A one-dimensional mixture of three Bose gases and two Fermi gases with contact repulsion

Spinless particles fill an infinite line, with ħ = 1, total density 1 and pair potentials λc δ(x − x′). We bound the ground-state energy per particle, E, at λ = 0.02, 0.1, 0.5 and 5.

Species | Density | Mass | c with A | c with B | c with C | c with D | c with E
A (boson) | 0.2 | 1 | 4 | 1 | 4 | 0 | 1
B (boson) | 0.3 | 1 | 1 | 2 | 1 | 1 | 0
C (boson) | 0.2 | 1 | 4 | 1 | 8 | 3 | 4
D (fermion) | 0.2 | 1 | 0 | 1 | 3 | – | 6
E (fermion) | 0.1 | 1 | 1 | 0 | 4 | 6 | –

Bounds on E and e(γ) are rounded outwards (lower ones down, upper ones up). Gaps come from the printed numbers.

A Lieb–Liniger gas of density n, inverse mass μ and coupling g has the energy density μn³e(γ)/2, with γ = g/(μn). Here e rises from γ at weak coupling to π²/3, and is enclosed from its integral equation, at the unrounded γ. The lowest state of any symmetry is bosonic, so this is a lower bound for any set of species that share μ and g. Split H into such pieces, where the μ's of those that hold a species add to at most its 1/mass, and the g's of those that hold a pair to at most its λc. The pieces' energies add to a lower bound. Like fermions never meet, so their coupling counts as ∞.

λ | Piece | n | μ | g | γ | e(γ) ≥ | Energy
0.02 | ABC | 0.7 | 0.35 | 0.02 | 0.0816 | 0.07216 | 0.00433
0.02 | ACE | 0.5 | 0.11 | 0.02 | 0.364 | 0.2790 | 0.00192
0.02 | CDE | 0.5 | 0.078 | 0.06 | 1.54 | 0.8778 | 0.00428
0.02 | AC | 0.4 | 0.38 | 0.04 | 0.263 | 0.2103 | 0.00256
0.02 | BD | 0.5 | 0.03 | 0.02 | 1.33 | 0.7923 | 0.00149
0.02 | DE | 0.3 | 0.033 | 0.06 | 6.06 | 1.926 | 0.00086
0.02 | C | 0.2 | 0.082 | 0.02 | 1.22 | 0.7421 | 0.00024
0.02 | D | 0.2 | 0.859 | ∞ | ∞ | 3.289 | 0.01130
0.02 | E | 0.1 | 0.779 | ∞ | ∞ | 3.289 | 0.00128
So E ≥ 0.0282.
0.1 | ABC | 0.7 | 0.26 | 0.092 | 0.505 | 0.3693 | 0.01647
0.1 | ACE | 0.5 | 0.17 | 0.1 | 1.18 | 0.7226 | 0.00768
0.1 | BCD | 0.7 | 0.012 | 0.008 | 0.952 | 0.6156 | 0.00127
0.1 | CDE | 0.5 | 0.27 | 0.292 | 2.16 | 1.105 | 0.01865
0.1 | AB | 0.5 | 0.3 | 0.008 | 0.0533 | 0.04829 | 0.00091
0.1 | AC | 0.4 | 0.27 | 0.2 | 1.85 | 0.9976 | 0.00862
0.1 | BD | 0.5 | 0.14 | 0.0919 | 1.31 | 0.7834 | 0.00685
0.1 | CE | 0.3 | 0.0059 | 0.008 | 4.52 | 1.685 | 0.00013
0.1 | DE | 0.3 | 0.17 | 0.308 | 6.04 | 1.923 | 0.00441
0.1 | B | 0.3 | 0.288 | 0.0001 | 0.00116 | 0.001120 | 4×10⁻⁶
0.1 | C | 0.2 | 0.0121 | 0.1 | 41.3 | 2.993 | 0.00014
0.1 | D | 0.2 | 0.408 | ∞ | ∞ | 3.289 | 0.00537
0.1 | E | 0.1 | 0.3841 | ∞ | ∞ | 3.289 | 0.00063
So E ≥ 0.0711. Unused coupling: AC 0.008, BD 0.0001.
0.5 | ABC | 0.7 | 0.18 | 0.26 | 2.06 | 1.072 | 0.0331
0.5 | ACE | 0.5 | 0.18 | 0.5 | 5.56 | 1.855 | 0.0209
0.5 | BCD | 0.7 | 0.13 | 0.24 | 2.64 | 1.252 | 0.0279
0.5 | CDE | 0.5 | 0.34 | 1.26 | 7.41 | 2.087 | 0.0443
0.5 | AB | 0.5 | 0.47 | 0.24 | 1.02 | 0.6495 | 0.0191
0.5 | AC | 0.4 | 0.169 | 1 | 14.8 | 2.563 | 0.0139
0.5 | BD | 0.5 | 0.21 | 0.259 | 2.47 | 1.201 | 0.0158
0.5 | DE | 0.3 | 0.319 | 1.74 | 18.2 | 2.676 | 0.0115
0.5 | B | 0.3 | 0.01 | 0.001 | 0.333 | 0.2588 | 0.00003
0.5 | C | 0.2 | 0.001 | 0.74 | 3700 | 3.286 | 0.00001
0.5 | D | 0.2 | 0.001 | ∞ | ∞ | 3.289 | 0.00001
0.5 | E | 0.1 | 0.161 | ∞ | ∞ | 3.289 | 0.0003
So E ≥ 0.186. Unused coupling: AC 0.24, BD 0.001, CE 0.24.
5 | ABC | 0.7 | 0.63 | 5 | 11.3 | 2.397 | 0.2590
5 | ACE | 0.5 | 0.035 | 1.2 | 68.6 | 3.106 | 0.0068
5 | CDE | 0.5 | 0.33 | 15 | 90.9 | 3.149 | 0.0649
5 | AE | 0.3 | 0.33 | 3.8 | 38.4 | 2.973 | 0.0132
5 | BD | 0.5 | 0.365 | 5 | 27.4 | 2.859 | 0.0652
5 | DE | 0.3 | 0.304 | 15 | 164 | 3.211 | 0.0132
5 | A | 0.2 | 0.005 | 10 | 10000 | 3.288 | 0.0001
5 | C | 0.2 | 0.005 | 18.8 | 18800 | 3.288 | 0.0001
5 | D | 0.2 | 0.001 | ∞ | ∞ | 3.289 | 0.00001
5 | E | 0.1 | 0.001 | ∞ | ∞ | 3.289 | 2×10⁻⁶
So E ≥ 0.422. Unused coupling: AC 13.8, CE 3.8.

From above, a group of species shares one Lieb–Liniger wavefunction, with μ averaged over its particles and g over its pairs. Groups that overlap are independent, and add the mean field λc n n′ for each two of their species. Separate domains divide the line; n is then the density inside one, and its energy is weighted by its share.

λ | Group | Domain (share) | n | μ | g | γ | e(γ) ≤ | Energy
0.02 | AC | 1 (1) | 0.4 | 1 | 0.1 | 0.250 | 0.2010 | 0.00643
0.02 | B | 1 (1) | 0.3 | 1 | 0.04 | 0.133 | 0.1139 | 0.00154
0.02 | D | 1 (1) | 0.2 | 1 | ∞ | ∞ | 3.290 | 0.01316
0.02 | E | 1 (1) | 0.1 | 1 | ∞ | ∞ | 3.290 | 0.00165
Mean field adds 0.01040, so E ≤ 0.0332.
0.1 | AC | 1 (1) | 0.4 | 1 | 0.5 | 1.25 | 0.7559 | 0.02419
0.1 | B | 1 (1) | 0.3 | 1 | 0.2 | 0.667 | 0.4641 | 0.00627
0.1 | D | 1 (1) | 0.2 | 1 | ∞ | ∞ | 3.290 | 0.01316
0.1 | E | 1 (1) | 0.1 | 1 | ∞ | ∞ | 3.290 | 0.00165
Mean field adds 0.05200, so E ≤ 0.0973.
0.5 | A | 1 (0.44) | 5/11 | 1 | 2 | 4.40 | 1.664 | 0.0344
0.5 | D | 1 (0.44) | 5/11 | 1 | ∞ | ∞ | 3.290 | 0.0680
0.5 | B | 2 (0.56) | 15/28 | 1 | 1 | 1.87 | 1.004 | 0.0432
0.5 | C | 2 (0.56) | 5/14 | 1 | 4 | 11.2 | 2.390 | 0.0305
0.5 | E | 2 (0.56) | 5/28 | 1 | ∞ | ∞ | 3.290 | 0.0052
Mean field adds 0.1250, so E ≤ 0.307.
5 | A | 1 (0.35) | 4/7 | 1 | 20 | 35.0 | 2.946 | 0.0962
5 | D | 1 (0.35) | 4/7 | 1 | ∞ | ∞ | 3.290 | 0.1074
5 | B | 2 (0.38) | 15/19 | 1 | 10 | 12.7 | 2.470 | 0.2309
5 | E | 2 (0.38) | 5/19 | 1 | ∞ | ∞ | 3.290 | 0.0114
5 | C | 3 (0.27) | 20/27 | 1 | 40 | 54.0 | 3.060 | 0.1679
So E ≤ 0.614.

Method | λ = 0.02 | λ = 0.1 | λ = 0.5 | λ = 5
E ≥, pieces of one species (0.04 s per λ) | 0.0197 | 0.0316 | 0.054 | 0.079
E ≥, pieces of up to two species (0.1 s) | 0.0257 | 0.0588 | 0.140 | 0.271
E ≥, pieces of up to three species (0.2 s) | 0.0282 | 0.0711 | 0.186 | 0.422
E ≥, pieces of up to four species (0.2 s) | 0.0282 | 0.0711 | 0.186 | 0.422
E ≥, pieces of up to five species (0.2 s) | 0.0282 | 0.0711 | 0.186 | 0.422
E ≤, all independent | 0.0334 | 0.0997 | 0.395 | 3.480
E ≤, one group | 1.6450 | 1.6450 | 1.645 | 1.645
E ≤, all apart | 0.1489 | 0.3122 | 0.685 | 1.393
E ≤, best grouping | 0.0332 | 0.0973 | 0.307 | 0.614
best gap/upper bound | 15% | 27% | 39% | 31%